Quantum Max Cut on a 3-regular graph with 12 vertices and 18 edges, with weights

On 12 qubits, hᵢⱼ = (1 − SWAPᵢⱼ)/2 projects on a singlet. Bound the top eigenvalue λ of Σ w hᵢⱼ over the 18 edges:
w = 2 on 10–11, 10–12, 11–12
w = 1 on 1–2, 1–7, 1–8, 2–3, 2–12, 3–4, 3–5, 4–5, 4–9, 5–6, 6–7, 6–11, 7–8, 8–9, 9–10

Bounds are rounded outwards (lower ones down, upper ones up). Percentages come from the printed bounds, and the share of λ that the matching achieves is rounded down.

Any state's score bounds λ from below. A maximum cut, {1,3,5,7,9,11,12} | {2,4,6,8,10}, misses 1–7, 3–5, 11–12, and scores 17/2 as a product state. Singlets on the matching 1–2, 3–5, 4–9, 6–11, 7–8, 10–12 leave 1/4 on the other edges, and score 7 + 14/4 = 10.5.

From above, a star of d edges has Σh ≤ (d+1)/2, so the positive parts of 2⟨h⟩ − 1 form a fractional matching. Its dual, yᵢ + yⱼ ≥ w with y = 1 on {10,11,12} and 1/2 on {1…9}, gives λ ≤ (21 + 7.5)/2 = 14.25.

Squares of Hermitian operators are nonnegative, and expand by h² = h and {hᵢⱼ, hᵢₖ} = (hᵢⱼ + hᵢₖ − hⱼₖ)/2. Images are under the 12 symmetries generated by (4 5)(6 9)(7 8)(10 11), (1 3)(4 8)(5 7) and (1 4 7 3 8 5)(2 9 6)(10 11 12).
  (2 − (h₁,₂ + h₂,₃ + h₂,₁₂))² = 4 − 2(h₁,₂ + h₂,₃ + h₂,₁₂) − 0.5(h₁,₃ + h₁,₁₂ + h₃,₁₂), weight 3, 3 images
  (3 − 2(h₁,₇ + h₁,₈ + h₇,₈))² = 9 − 6(h₁,₇ + h₁,₈ + h₇,₈), weight 1, 2 images
  (3 − 2(h₁₀,₁₁ + h₁₀,₁₂ + h₁₁,₁₂))² = 9 − 6(h₁₀,₁₁ + h₁₀,₁₂ + h₁₁,₁₂), weight 2
The weighted sum is ≥ 0, with constant 3×3×4 + 2×9 + 2×9 = 72. Dropping non-edges, each coefficient of −h should reach 6w:
  1–2, 2–3, 4–9, 5–6, 6–7, 8–9: 3×2 = 6
  1–7, 1–8, 3–4, 3–5, 4–5, 7–8: 6
  2–12, 6–11, 9–10: 3×2 = 6
  10–11, 10–12, 11–12: 2×6 = 12
So λ ≤ 72/6 = 12.

Diagonalization certifies 11.5096 ≤ λ ≤ 11.5097. Measured from the lower end, the stars are 24% off and these squares 4.3%. At level k of a hierarchy, a semidefinite program finds the best sum of squares of degree-k polynomials in Paulis or swaps:
  Pauli level 1 (11 moments): λ ≤ 16.5001, 43% off
  swap level 1 (163 moments, 0.2 s): λ ≤ 11.8362, 2.8% off
  Pauli level 2 (163 moments, 0.4 s): λ ≤ 11.6933, 1.6% off
  swap level 1 plus products of two edges (591 moments, 2 s): λ ≤ 11.5110, 0.012% off

Uncertified ⟨h⟩ at swap level 1 (in brackets, the top eigenstate), for one edge of each symmetry class: 0.66 (0.66) on 1–2, 0.50 (0.47) on 1–7, 0.64 (0.61) on 2–12, 0.50 (0.49) on 10–11.

Total spin 6 scores 0. For each lower total spin S, the top eigenvalue, and its bound from swap level 1 with ⟨hS²⟩ = S(S+1)⟨h⟩ imposed:
  S = 5, irrep [11,1], dimension 12 − 1 = 11: x/2 ≈ 3.637, where x³ − 14x² + 58x − 66 = 0; bound 3.696
  S = 4, irrep [10,2], dimension 66 − 12 = 54: 6.170; bound 6.654
  S = 3, irrep [9,3], dimension 220 − 66 = 154: 8.523; bound 8.997
  S = 2, irrep [8,4], dimension 495 − 220 = 275: 10.216; bound 10.678
  S = 1, irrep [7,5], dimension 792 − 495 = 297: 11.266; bound 11.699
  S = 0, irrep [6,6], dimension 924 − 792 = 132: 11.510; bound 11.822
Only S = 0 and 1 have bounds reaching λ.

By the printed squares alone, the matching achieves 10.5/12 ≥ 87.5% of λ.